Thermal correlation of the spin-½ Heisenberg antiferromagnet on the square-centred square–octagon lattice at T = 8

The infinite square-centred square–octagon lattice has sites A to E in each cell (x,y). The bonds are A–B, A–C, A–D, A–E(0,−1), B–C, B–D(−1,0), B–E, C–D, C–E, D–E and their translates, where a bare letter means cell 0. Each site has Pauli matrices σ = (X, Y, Z), and H is the sum of σᵢ·σⱼ over bonds. Bound ⟨Z₁Z₂⟩, where spin 1 is on A and spin 2 is on B, in any equilibrium state at temperature T = 8 that has all of H's symmetries.

Bounds are rounded outwards (lower ones down, upper ones up), unless marked "about". Gaps come from the printed numbers.

In equilibrium no local operator a can lower the free energy, which gives the energy–entropy balance ⟨a†[H,a]⟩/T ≥ ⟨a†a⟩ ln(⟨a†a⟩/⟨aa†⟩). The right side is convex, and so at least its tangent (1 + t)⟨a†a⟩ − c⟨aa†⟩ whenever c ≥ eᵗ.

Number the nearby sites 3 = C, 4 = D, 5 = E(0,−1), 6 = D(−1,0), 7 = E. Then [H, Z₁] = −2iY₁X₂ + 2iX₁Y₂ − 2iY₁X₃ + 2iX₁Y₃ − 2iY₁X₄ + 2iX₁Y₄ − 2iY₁X₅ + 2iX₁Y₅, and so on. Symmetry, with complex conjugation, reduces the averages needed below to m₁ = ⟨Z₁Z₂⟩, m₂ = ⟨Z₁Z₅⟩, m₃ = ⟨Z₂Z₅⟩, m₄ = ⟨Z₂Z₄⟩ and m₅ = ⟨Z₁Z₃⟩. Each inequality is scaled to whole numbers.

For a lower bound:
a = X₂ − X₁ − iY₁Z₂ + iZ₁Y₂ has ⟨a†a⟩ = 4 − 12m₁, ⟨aa†⟩ = 4 + 4m₁ and ⟨a†[H,a]⟩ = 16 − 72m₁ − 24m₂ + 24m₃ + 24m₄, and with t = 3/2, c = 9/2 gives 10 + 39m₁ − 3m₂ + 3m₃ + 3m₄ ≥ 0.
The positive operator (1 − X₂X₄)(1 − Y₂Y₄) gives 1 − 3m₄ ≥ 0.
The positive operator (1 − X₂X₅)(1 − Y₂Y₅) gives 1 − 3m₃ ≥ 0.
Added with weights 1, 1, 1, these make 12 + 39m₁ − 3m₂ ≥ 0. As no m exceeds 1 in size, m₁ ≥ −5/13, about −0.385.

For an upper bound:
a = X₁X₂ + Y₁Y₂ + Z₁Z₂ has ⟨a†a⟩ = 3 − 6m₁, ⟨aa†⟩ = 3 − 6m₁ and ⟨a†[H,a]⟩ = −24m₁ − 24m₂ + 24m₃ + 24m₄, and with t = 0, c = 1 gives −m₁ − m₂ + m₃ + m₄ ≥ 0.
a = X₂ − X₁ + iY₁Z₂ − iZ₁Y₂ has ⟨a†a⟩ = 4 + 4m₁, ⟨aa†⟩ = 4 − 12m₁ and ⟨a†[H,a]⟩ = −16 − 40m₁ − 24m₂ − 8m₃ − 8m₄ − 32m₅, and with t = 1, c = 11/4 gives 1 − 46m₁ − 3m₂ − m₃ − m₄ − 4m₅ ≥ 0.
The positive operator (1 + X₂X₃)(1 + X₁X₃) gives 1 + m₁ + 2m₅ ≥ 0.
Added with weights 1, 1, 2, these make 3 − 45m₁ − 4m₂ ≥ 0. As no m exceeds 1 in size, m₁ ≤ 7/45, about 0.156.

Imposing this for every a on k connected sites, at 12 equally spaced t up to ±1.1, with stationarity and positive density matrices on k + 1 sites, is a semidefinite program. Gaps are relative to the size of a 14-site cluster's uncertified −0.12.
k | shapes of k sites | unknown averages | m₁ ≥ | m₁ ≤ | gap | time
1 | 2 | 3 | −1.000 | 0.334 | 1112% | 0.1 s
2 | 3 | 6 | −0.304 | −0.018 | 238% | 0.3 s
3 | 5 | 53 | −0.220 | −0.056 | 137% | 3 s

At k = 3, the range is [−0.667, 0.334] without the balance inequalities, [−0.598, −0.028] with only the negative t, [−0.220, −0.047] with only the positive t, and [−0.221, −0.054] with four t up to ±0.9. Leaving out stationarity changes neither end by as much as 0.001. At other temperatures, with the t spaced to suit, it is [−0.036, −0.027] at T = 32, [−0.084, −0.045] at T = 16, [−0.469, −0.016] at T = 4 and [−0.641, 0.094] at T = 2.